How small can In²²⁺ be?

In²²⁺ (cobalt-like indium) has 27 electrons and a fixed nucleus, with H = Σᵢ(−½∇ᵢ² − 49/rᵢ) + W (continuum, nonrelativistic, atomic units), where W sums 1/rᵢⱼ over 351 pairs. What do bounds on energies prove about ⟨Σrᵢ⟩, ⟨Σrᵢ²⟩ and ⟨Σ1/rᵢ²⟩ in an exact ground state, of energy E?

Bounds are rounded outwards (lower ones down, upper ones up), as are the two percentages that pin ⟨Σ1/rᵢ²⟩. The gap and percentages come from the printed numbers.

The Hartree–Fock determinant [Ar] 3d⁹ ²D gives E ≤ −5513. So for an observable A and any number t, a lower bound L on H + tA gives, in the ground state, t⟨A⟩ ≥ L − E ≥ L + 5513. Smearing the 27 electrons to Gaussians of width s lowers their repulsion, and their difference from a screening charge (charges q shaped like exp(−r²/a²)) has a positive Coulomb energy. Dropping that square gives Onsager's inequality W ≥ Σᵢu(rᵢ) − D, with u(r) = maxₛ[Σq erf(r/√(a² + s²))/r − 1/(√(2π)s)] and D = ΣΣqq′/√(π(a² + a′²)). That leaves independent electrons, whose lowest levels we add up. At t = 0, (q, a) = (2, 0.032), (7.1, 0.1), (17.7, 0.29) gives D ≤ 1433.74 (the unrounded sum of self-energies near 49.9, 201, 431 and cross terms near 153, 137, 462). At a few radii, with one term for each Gaussian and the smeared electron's self-energy last, adding the terms as rounded:

r | best s | u(r) | screened charge 49 − ru
0.02 | 0.022 | 53 + 77 + 69 − 18 = 181 | 45.4
0.05 | 0.031 | 35.5 + 71.1 + 67.8 − 12.9 = 161.5 | 40.9
0.1 | 0.047 | 19.7 + 56.8 + 65.4 − 8.5 = 133.4 | 35.7
0.2 | 0.079 | 10.0 + 34.6 + 57.8 − 5.0 = 97.4 | 29.5
0.5 | 0.19 | 4.00 + 14.19 + 33.93 − 2.10 = 50.02 | 24.0
1 | 0.44 | 2.00 + 7.09 + 17.57 − 0.91 = 25.75 | 23.3

Lower bounds on the filled levels of −½∇² − 49/r + u are 1s² −1026.67, 2s² −175.62, 2p⁶ −166.93, 3s² −53.61, 3p⁶ −49.95, 3d⁹ −43.10, so E ≥ −4200.98 − 1433.74 ≥ −5635. That gap, 122 or 2.2% of the upper bound's size, gets divided by t, so t can't be small, while a large t distorts the atom.

The virial theorem puts the kinetic energy at T ≤ 5635. Hardy's inequality gives ⟨Σ1/rᵢ²⟩ ≤ 8T ≤ 45080. Filling oscillator shells, 2 × 1.5 + 6 × 2.5 + 12 × 3.5 + 7 × 4.5 = 91.5, gives ⟨Σrᵢ²⟩ ≥ 91.5²/2T ≥ 0.74. Filling hydrogenic ones gives ⟨Σ1/rᵢ⟩ ≤ 2√((2/2 + 8/8 + 17/18)T) ≤ 258, so ⟨Σrᵢ⟩ ≥ 27²/258 ≥ 2.82. Adding tA to the one-electron potential, and refitting the screening, gives, around the best t:

A | t | L | ⟨A⟩
Σ1/rᵢ² | −0.015 | −5830 | ≤ 21134
Σ1/rᵢ² | −0.03 | −6056 | ≤ 18100
Σ1/rᵢ² | −0.07 | −6916 | ≤ 20043
Σ1/rᵢ² | 0.03 | −5313 | ≥ 6666
Σ1/rᵢ² | 0.07 | −4976 | ≥ 7671
Σ1/rᵢ² | 0.15 | −4486 | ≥ 6846
Σrᵢ | 100 | −5042 | ≥ 4.71
Σrᵢ | 200 | −4505 | ≥ 5.04
Σrᵢ | 500 | −3077 | ≥ 4.87
Σrᵢ² | 200 | −5290 | ≥ 1.11
Σrᵢ² | 500 | −4894 | ≥ 1.23
Σrᵢ² | 1000 | −4361 | ≥ 1.15

With the term 500r², (q, a) = (1.9, 0.031), (5.7, 0.09), (19.3, 0.21) gives D ≤ 1764.73 and, per electron, the lower bounds 1s² −1002.99, 2s² −148.93, 2p⁶ −141.41, 3d¹⁰ 0.73, 3s² 2.17, 3p⁵ 2.42, so H + tA ≥ −3128.56 − 1764.73 ≥ −4894. Hence ⟨Σrᵢ²⟩ ≥ (−4894 + 5513)/500 ≥ 1.23. Compared with t = 0, this filling has 1 more in 3d, with 1 fewer in 3p.

With the term 200r, (q, a) = (1.8, 0.03), (6.1, 0.089), (18.9, 0.22) gives D ≤ 1710.61 and, per electron, the lower bounds 1s² −1000.40, 2s² −135.40, 2p⁶ −129.45, 3s² 13.39, 3p⁶ 14.57, 3d⁹ 15.56, so H + tA ≥ −2794.06 − 1710.61 ≥ −4505. Hence ⟨Σrᵢ⟩ ≥ (−4505 + 5513)/200 ≥ 5.04.

The term −0.03/r² lowers the effective l of s states to √(¼ − 0.06) − ½ = −0.064. Then (q, a) = (2, 0.029), (6.9, 0.096), (17.9, 0.28) gives D ≤ 1479.01 and, per electron, the lower bounds 1s² −1188.63, 2s² −190.54, 2p⁶ −169.68, 3s² −56.41, 3p⁶ −50.25, 3d⁹ −42.86, so H + tA ≥ −4576.48 − 1479.01 ≥ −6056. Hence ⟨Σ1/rᵢ²⟩ ≤ (−6056 + 5513)/(−0.03) ≤ 18100.

For comparison, per electron in the determinant's (not canonical) orbitals:

subshell | ⟨1/r²⟩ | ⟨r⟩ | ⟨r²⟩
1s | 4717 | 0.0310 | 0.00129
2s | 501 | 0.134 | 0.0210
2p | 167 | 0.114 | 0.0158
3s | 102 | 0.352 | 0.141
3p | 33.6 | 0.342 | 0.135
3d | 18.7 | 0.310 | 0.113
sum over all 27 | 12012 | 6.56 | 2.25

So ⟨Σ1/rᵢ²⟩, of which 1s supplies 79%, is pinned between 63% and 151% of the determinant's value. The bound on ⟨Σrᵢ⟩ reaches 77% (from T alone, 43%), and that on ⟨Σrᵢ²⟩, of which 3d supplies 45%, reaches 55% (from T alone, 33%). Neither gets an upper bound, since for t < 0 the energy is unbounded below.